A particle in a wavy disc with the harmonics 1 and 6

A hard wall follows (ρ cos t, ρ sin t), with ρ = 1 + 0.4 cos t − 0.02 cos 6t. Bound the lowest eigenvalue λ of the continuum −∇² inside.

Bounds, including those on the sums u and v, are rounded outwards (lower ones down, upper ones up). Percentages come from the printed bounds.

The area is 1.0802π, so Faber–Krahn gives λ ≥ 5.353. In polar coordinates, these two sums solve −∇²ψ = k²ψ exactly, for k = 2.29 and 2.37:

u = J₀(2.29r) + 0.98 J₁(2.29r) cos θ + 0.15 J₂(2.29r) cos 2θ − 0.11 J₃(2.29r) cos 3θ + 0.64 J₄(2.29r) cos 4θ − 1.8 J₅(2.29r) cos 5θ + 0.26 J₆(2.29r) cos 6θ
v = J₀(2.37r) + 1.2 J₁(2.37r) cos θ + 0.09 J₂(2.37r) cos 2θ + 0.08 J₃(2.37r) cos 3θ + 0.25 J₄(2.37r) cos 4θ − J₅(2.37r) cos 5θ − 0.42 J₆(2.37r) cos 6θ

Along the part of the wall that symmetry doesn't repeat, with each term rounded to three decimals and left out if that gives zero:

t | r | u on the wall | v on the wall
0° | 1.380 | −0.309 + 0.272 + 0.073 − 0.037 + 0.099 − 0.096 + 0.004 = 0.006 | −0.338 + 0.279 + 0.043 + 0.028 + 0.042 − 0.061 − 0.008 = −0.015
15° | 1.386 | −0.313 + 0.257 + 0.063 − 0.026 + 0.050 − 0.025 = 0.006 | −0.341 + 0.263 + 0.037 + 0.020 + 0.022 − 0.016 = −0.015
30° | 1.366 | −0.301 + 0.246 + 0.036 − 0.048 + 0.080 − 0.004 = 0.009 | −0.330 + 0.255 + 0.022 − 0.021 + 0.051 + 0.007 = −0.016
45° | 1.283 | −0.238 + 0.251 + 0.023 − 0.079 + 0.050 = 0.007 | −0.273 + 0.275 − 0.018 − 0.034 + 0.032 = −0.018
60° | 1.180 | −0.143 + 0.216 − 0.035 + 0.028 − 0.030 − 0.025 + 0.002 = 0.013 | −0.184 + 0.247 − 0.021 − 0.022 − 0.013 − 0.016 − 0.003 = −0.012
75° | 1.104 | −0.062 + 0.124 − 0.058 + 0.017 + 0.024 − 0.036 = 0.009 | −0.104 + 0.145 − 0.036 − 0.013 + 0.011 − 0.023 = −0.020
90° | 1.020 | 0.036 − 0.063 + 0.038 − 0.001 = 0.010 | −0.007 − 0.039 + 0.016 + 0.001 = −0.029
105° | 0.896 | 0.193 − 0.145 − 0.047 − 0.011 + 0.012 + 0.014 = 0.016 | 0.153 − 0.176 − 0.030 + 0.008 + 0.005 + 0.009 = −0.031
120° | 0.780 | 0.348 − 0.285 − 0.023 − 0.011 − 0.007 + 0.004 = 0.026 | 0.312 − 0.349 − 0.014 + 0.008 − 0.003 + 0.002 = −0.044
135° | 0.717 | 0.431 − 0.398 − 0.006 − 0.011 − 0.004 = 0.012 | 0.398 − 0.490 + 0.005 − 0.005 − 0.002 = −0.094
150° | 0.674 | 0.488 − 0.478 + 0.018 − 0.004 − 0.003 = 0.021 | 0.457 − 0.592 + 0.012 − 0.002 − 0.002 = −0.127
165° | 0.614 | 0.564 − 0.514 + 0.027 + 0.004 + 0.003 + 0.001 = 0.085 | 0.537 − 0.639 + 0.017 − 0.003 + 0.001 = −0.087
180° | 0.580 | 0.605 − 0.517 + 0.028 + 0.005 + 0.005 + 0.002 = 0.128 | 0.581 − 0.645 + 0.018 − 0.004 + 0.002 + 0.001 = −0.047

A fine grid with a bound on the second derivative proves u ≥ 0.0038 and v ≤ −0.012 on the whole wall. As v(0) = 1, a nodal domain of v lies inside, so λ ≤ 2.37² = 5.6169. If u were negative somewhere inside, that nodal domain would have the level 2.29², and so by Faber–Krahn an area of at least 1.102π. The area 1.0802π is too small. So u is positive, and by Barta λ ≥ 2.29² = 5.2441, which falls short of the first bound. Linear programs for the coefficients, which must leave a margin for the gaps in the grid, give:

highest order | lower | upper | gap/upper | time
0 | 3.00 | none found | – | 0.2 s
1 | 5.01 | 5.88 | 15% | 0.3 s
2 | 5.16 | 5.68 | 9.2% | 0.3 s
4 | 5.19 | 5.56 | 6.7% | 0.6 s
7 | 5.30 | 5.45 | 2.8% | 0.9 s
11 | 5.356 | 5.404 | 0.89% | 1.2 s
17 | 5.365 | 5.394 | 0.54% | 1.7 s

The best lower bound, 5.365, beats Faber–Krahn by 0.22%.